The spin of five strongly repelling electrons on a seven-site cluster with nine bonds

The seven sites have one orbital each, and the nine bonds are 1–2–3–4–5–6, 1–6, 1–7, 3–7 and 5–7. The Hamiltonian is H = −t Σ hᵢⱼ + U Σ nᵢ↑nᵢ↓, where hᵢⱼ = Σσ (c†ᵢσ cⱼσ + h.c.) hops along a bond. Here t = 1, so energies are in units of t.

This finite Hubbard model holds five electrons, and E(S) is its lowest energy with total spin S. Which spin does the ground state have at large U, and from which U on can that be proved?

Each U that suffices for the proof is rounded up, as are bounds marked ≤. Ratios come from the printed numbers.

The one-electron levels are ±2.64575, ±1 (twice) and 0. The fully polarized state fills the lowest five, for an energy of −3.6458 at any U. Let T be the hopping, P project on states with no doubly occupied site, and Q = 1 − P. At U = ∞ only PTP is left.

S | multiplets in P | in Q | lowest of T | lowest of PTP
1/2 | 105 | 385 | −8.2915 | −4.1218
3/2 | 84 | 140 | −7.2915 | −4.0976
5/2 | 21 | 0 | −3.6458 | −3.6458

The doublet wins at U = ∞, and since that state feels no repulsion, its energy E* ≈ −4.1218 is an upper bound at every U. For another spin, let γ be the height of PTP above E*, and κ the depth of T below E*, so that Q(H − E*)Q ≥ U − κ. With B = QTP, the Schur complement shows that this spin lies above E* once U > κ + ‖B(PTP − E*)⁻¹B†‖, and more crudely once U > κ + ‖B‖²/γ. For S = 3/2 the crude value is about 3.1697 + 13.42/0.0242. Keeping all of QHQ gives the exact U at which the spin passes E*. Each value is rounded up and verified (0.02 s in all), and covers every larger U. S = 5/2 has no states in Q, and stays above E*.

S | κ | γ | ‖B‖² | U that suffices: crude | with the resolvent | with all of QHQ
3/2 | 3.1697 | 0.0242 | 13.42 | 558 | 334 | 329

So the ground state is a doublet for every U ≥ 329. The crude test asks for 1.70 times that, and the resolvent for 1.02 times. The doublet's own energy is lower at finite U, and an upper bound found at one U holds for all smaller U. Using it in place of E* extends the proof a step at a time.

from U | E(1/2) ≤ | first other spin to reach it | proved down to U
329 | −4.1379 | 3/2 | 198
198 | −4.1486 | 3/2 | 157
157 | −4.1597 | 3/2 | 129
129 | −4.1736 | 3/2 | 105
105 | −4.1915 | 3/2 | 85
85 | −4.2140 | 3/2 | 68.6
68.6 | −4.2424 | 3/2 | 55.2
55.2 | −4.2780 | 3/2 | 44.3

Together these prove S = 1/2 for all U ≥ 44.3, where we stop. Uncertified values of E(S) − E*, for the spins that depend on U, are:

U | S = 1/2 | S = 3/2
10 | −0.937 | −0.745
20 | −0.474 | −0.373
50 | −0.175 | −0.135
100 | −0.074 | −0.056
200 | −0.027 | −0.016
500 | −0.011 | 0.008
1000 | −0.005 | 0.016

Other electron numbers N < 7 go the same way.

N | E* | other S | κ | γ | ‖B‖² | U with the resolvent | with all of QHQ
2 | −4.5005 (S = 0) | 1 | −0.8548 | 0.8548 | 0.00 | 0 | 0
3 | −4.8446 (S = 1/2) | 3/2 | −0.1989 | 0.1989 | 0.00 | 0 | 0
4 | −5.0465 (S = 1) | 0 | 2.2450 | 0.4100 | 17.83 | 23 | 17.9
4 | the same | 2 | −0.4008 | 0.4008 | 0.00 | 0 | 0
6 | −2.6458 (S = 3) | 0 | 6.6457 | 0.2516 | 21.84 | 50.4 | 43.1
6 | the same | 1 | 5.6457 | 0.1794 | 18.91 | 54.5 | 48.3
6 | the same | 2 | 3.6457 | 0.0774 | 11.85 | 47.9 | 43.6